A one-dimensional cluster A₃B₂ with contact forces

The real line holds three bosons A of mass 1 and two bosons B of mass 4. H = Σpᵢ²/2mᵢ + Σgᵢⱼδ(xᵢ − xⱼ) over ten pairs (ħ = 1), where g(AA) = −1, g(AB) = −1 and g(BB) = 0. Is A₃B₂ stable, and where is the bottom E of its spectrum?

Decimal bounds, including those on the margin of stability, are rounded outwards (lower ones down, upper ones up). Percentages come from the printed bounds.

A pair of reduced mass μ has the cusp exp(−κ|x|), with κ = −μg: κ(AA) = 1 × 1/2 = 1/2, κ(AB) = 1 × 4/5 = 4/5 and κ(BB) = 0 × 2 = 0. So A₂ is bound at −½ × 1/2 × 1 = −1/4 and AB is bound at −½ × 4/5 × 1 = −2/5.

Hall–Post: the internal kinetic energy is the sum of the pairs' relative ones with weights (mᵢ + mⱼ)/11, and each weight divides that pair's energy. That gives E ≥ −3 × (1/4)/(2/11) − 6 × (2/5)/(5/11) = −1881/200 = −9.4050.

Barta: E is at least the least Hψ/ψ of any positive ψ. The product ψ of the ten cusps cancels every δ, and decays in each gap at the rate a = Σκ of the pairs spanning it. With vᵢ = −∂ᵢ ln ψ/mᵢ, the six orderings up to reflection have
ordering | a | v | Hψ/ψ = −Σ½mv² | probability, rounded to sum to 1
AAABB | 13/5, 21/5, 24/5, 12/5 | −13/5, −8/5, −3/5, 3/5, 3/5 | −169/50 − 32/25 − 9/50 − 18/25 − 18/25 = −157/25 | 0.1387
AABAB | 13/5, 21/5, 17/5, 12/5 | −13/5, −8/5, 1/5, 1, 3/5 | −169/50 − 32/25 − 2/25 − 1/2 − 18/25 = −149/25 | 0.1959
AABBA | 13/5, 21/5, 17/5, 13/5 | −13/5, −8/5, 1/5, 1/5, 13/5 | −169/50 − 32/25 − 2/25 − 2/25 − 169/50 = −41/5 | 0.1808
ABAAB | 13/5, 17/5, 17/5, 12/5 | −13/5, −1/5, 0, 1, 3/5 | −169/50 − 2/25 − 1/2 − 18/25 = −117/25 | 0.2419
ABABA | 13/5, 17/5, 17/5, 13/5 | −13/5, −1/5, 0, 1/5, 13/5 | −169/50 − 2/25 − 2/25 − 169/50 = −173/25 | 0.1117
BAAAB | 12/5, 17/5, 17/5, 12/5 | −3/5, −1, 0, 1, 3/5 | −18/25 − 1/2 − 1/2 − 18/25 = −61/25 | 0.1310
The least value, in AABBA, proves E ≥ −41/5 = −8.2000. The probabilities go as 1/Πa, halved for ABABA and BAAAB with no separate mirror image, and averaging with their unrounded values gives E ≤ −77801/13541 ≤ −5.7455.

The v need not be a gradient. Squaring ∂ᵢ + mᵢvᵢ proves E ≥ −max Σ½mv² whenever the separation speeds of two neighbours, before and after their exchange, add up to at least −2g: 2 for AA, 2 for AB and 0 for BB. The optimum rounds to this, with v reversed and negated in mirror images.
ordering | v | Σ½mv²
AAABB | −2.59, −1.59, −0.59, 0.59, 0.59 | 6.18455
AABAB | −2.54, −1.54, −0.03, 0.79, 0.85 | 6.17045
AABBA | −2.36, −1.36, 0.2, 0.2, 2.14 | 6.1594
ABAAB | −2.45, −0.59, −0.1, 0.9, 1.01 | 6.14765
ABABA | −2.33, −0.44, 0, 0.44, 2.33 | 6.2033
BAAAB | −1.14, −1, 0, 1, 1.14 | 6.1984
In AABBA, for instance, AA has 2 × 1 = 2, AB has 1.56 + 0.44 = 2 with ABABA, BB has 2 × 0 = 0 and BA has 1.94 + 0.06 = 2 with AABAB. Hence E ≥ −6.2033.

For an upper bound, let the rate in a gap depend freely on the two groups that it separates: a = 2.4 for A–A₂B₂, 3.2 for B–A₃B, 4 for A₂–AB₂, 4 for AB–A₂B and 4.8 for B₂–A₃.
ordering | probability | v | Σ½mv² | contacts Σga
AAABB | 0.1600 | −2.4, −1.6, −0.8, 0.4, 0.8 | 6.080 | −2.4 − 4 − 4.8 = −11.2
AABAB | 0.1920 | −2.4, −1.6, 0, 0.8, 0.8 | 5.760 | −2.4 − 4 − 4 − 3.2 = −13.6
AABBA | 0.2560 | −2.4, −1.6, 0, 0.4, 2.4 | 7.360 | −2.4 − 4 − 2.4 = −8.8
ABAAB | 0.1920 | −2.4, −0.4, 0, 0.8, 0.8 | 4.800 | −2.4 − 4 − 4 − 3.2 = −13.6
ABABA | 0.1280 | −2.4, −0.4, 0, 0.4, 2.4 | 6.400 | −2.4 − 4 − 4 − 2.4 = −12.8
BAAAB | 0.0720 | −0.8, −0.8, 0, 0.8, 0.8 | 3.200 | −3.2 − 4 − 4 − 3.2 = −14.4
The unrounded entries give E ≤ −6.0083, and sums of 3, 8 and 24 such functions, with identical particles told apart and then symmetrized, give −6.0243, −6.0625 and −6.0710 (4.1 s).

Against E ≤ −6.0710, relative gaps are 55% for Hall–Post, 35% for Barta and 1.7% for the unrounded v, whose bound is −6.1716 (10 ms). Uncertified, the optimum's multipliers (and the trial state) give probability 0.302 (0.268) to AABBA, 0.189 (0.195) to AABAB and 0.160 (0.182) to ABAAB, the trial state's three likeliest orderings, while ⟨δ⟩ is 1.20 (1.18) for AA, 1.46 (1.44) for AB and 1.28 (1.44) for BB.

The same bound on the fragments gives thresholds of at least −3.2592 for B + A₃B, at least −2.9768 for A + A₂B₂, at least −1.8035 for AB + A₂B, at least −1.2501 for A₂ + AB₂ and −1 for B₂ + A₃. So A₃B₂ is stable, by at least 2.8118, or about 46% of |E|.